Is (t, d, π⁻) bound?

With rounded mass ratios and Coulomb forces alone, (t, d, π⁻) has masses 20, 13.4 and 1 and charges 1, 1 and −1. In the 3D continuum (ħ = 1),
H = p₁²/40 + 5p₂²/134 + p₃²/2 + 1/r₁₂ − 1/r₁₃ − 1/r₂₃.
E is the bottom of the spectrum at zero total momentum.

Final and intermediate bounds are rounded outwards (lower ones down, upper ones up), with their coefficients rounded in the safe direction. Percentages come from the printed numbers.

1. The threshold. The atom 13 has reduced mass 20/21 and energy −10/21 and the atom 23 has reduced mass 67/72 and energy −67/144, so binding means E < −10/21 ≈ −0.47619.

2. One exponential. Any state's mean energy bounds E from above. Put r₁₂ = x + y, r₁₃ = x + z, r₂₃ = y + z, with volume r₁₂r₁₃r₂₃ dx dy dz. For the weight exp(−αx − βy − γz), let Π = αβγ. In units of 1/Π³, the overlap (the integral of 1) is 2(α + β + γ)(αβ + αγ + βγ) − 4Π, and the integral of 1/r₁₂ is 2α²β² + (α + β + γ)Π. By parts, ψ = e^(−F) has ⟨p²⟩ = ⟨∇²F⟩/2. Between two exponentials with exponents a, b and a′, b′ at a particle, its p² gives (a + b)(a′ + b′) − (ab′ + a′b)(1 − cos θ), with θ the angle there, and the integral of 1 − cos θ₁ is 4α²(β + γ). Take ψ = exp(−r₁₂/2 − 13r₁₃/2).
ψ² has (α, β, γ) = (14, 1, 13), Π = 182 and overlap 2·28·209 − 4·182 = 10976. 1/r₁₂ gives 2·14² + 5096 = 5488, 1/r₁₃ gives 2·182² + 5096 = 71344 and 1/r₂₃ gives 2·13² + 5096 = 5434.
Then p₁² gives (1/2)·5488 + (13/2)·71344 = 466480, p₂² gives (1/2)·5488 = 2744 and p₃² gives (13/2)·71344 = 463736. The kinetic energy is 0.025·466480 + (5/134)·2744 + (1/2)·463736 = 16323370/67 and the net attraction is −5488 + 71344 + 5434 = 71290.
Multiplying the exponents by λ gives ⟨H⟩ ≤ 22.1969λ² − 6.49508λ. At λ ≈ 0.1463, E ≤ −6.49508²/(4·22.1969) ≤ −0.47513. That is 0.22% above −10/21.

3. Two exponentials. Take ψ = φ + 2χ/3, with φ = exp(−r₁₂ − 2r₁₃ − 8r₂₃) and χ = exp(−r₁₂ − 8r₁₃ − r₂₃).
φ² has (α, β, γ) = (6, 18, 20), Π = 2160 and overlap 2·44·588 − 4·2160 = 43104. 1/r₁₂ gives 2·108² + 95040 = 118368, 1/r₁₃ gives 2·120² + 95040 = 123840 and 1/r₂₃ gives 2·360² + 95040 = 354240.
Then p₁² gives 118368 + 2·123840 = 366048, p₂² gives 118368 + 8·354240 = 2952288 and p₃² gives 2·123840 + 8·354240 = 3081600. The kinetic energy is 0.025·366048 + (5/134)·2952288 + (1/2)·3081600 = 1660111.2 and the net attraction is −118368 + 123840 + 354240 = 359712.
φχ has (α, β, γ) = (12, 11, 19), Π = 2508 and overlap 2·42·569 − 4·2508 = 37764. 1/r₁₂ gives 2·132² + 105336 = 140184, 1/r₁₃ gives 2·228² + 105336 = 209304 and 1/r₂₃ gives 2·209² + 105336 = 192698. The three 1 − cos θ give 17280, 15004 and 33212.
Then p₁² gives 27·37764 − 10·17280 = 846828, p₂² gives 18·37764 − 9·15004 = 544716 and p₃² gives 90·37764 − 66·33212 = 1206768. The kinetic energy is 0.025·846828 + (5/134)·544716 + (1/2)·1206768 = 432069549/670 and the net attraction is −140184 + 209304 + 192698 = 261818.
χ² has (α, β, γ) = (18, 4, 18), Π = 1296 and overlap 2·40·468 − 4·1296 = 32256. 1/r₁₂ gives 2·72² + 51840 = 62208, 1/r₁₃ gives 2·324² + 51840 = 261792 and 1/r₂₃ gives 2·72² + 51840 = 62208.
Then p₁² gives 62208 + 8·261792 = 2156544, p₂² gives 62208 + 62208 = 124416 and p₃² gives 8·261792 + 62208 = 2156544. The kinetic energy is 0.025·2156544 + (5/134)·124416 + (1/2)·2156544 = 380837376/335 and the net attraction is −62208 + 261792 + 62208 = 261792.
Relative to φ², the other two have the weights (4/3)·(180/209)³ ≈ 0.8517603 and (4/9)·(5/3)³ = 500/243. The sums are about 141640.2 for the norm, 4548547 for the kinetic energy and 1121385 for the attraction.
Multiplying the exponents by λ gives ⟨H⟩ ≤ 32.1134λ² − 7.91713λ. At λ ≈ 0.1233, E ≤ −7.91713²/(4·32.1134) ≤ −0.48796.

Result: E ≤ −0.48796. The system is bound by at least 0.48796 − 10/21 ≥ 0.01176, or about 2.5% of the atom's binding energy, which step 2's state missed. A large basis gives −0.52642 (uncertified), so the proof finds about 23% of the binding.
Step 3's state has ⟨1/r₁₂⟩ ≤ 0.319, ⟨1/r₁₃⟩ ≈ 0.732 and ⟨1/r₂₃⟩ ≈ 0.563. So it stays below −10/21 while the coefficient of 1/r₁₂ is under 1 + 0.01176/0.319 ≥ 1.036.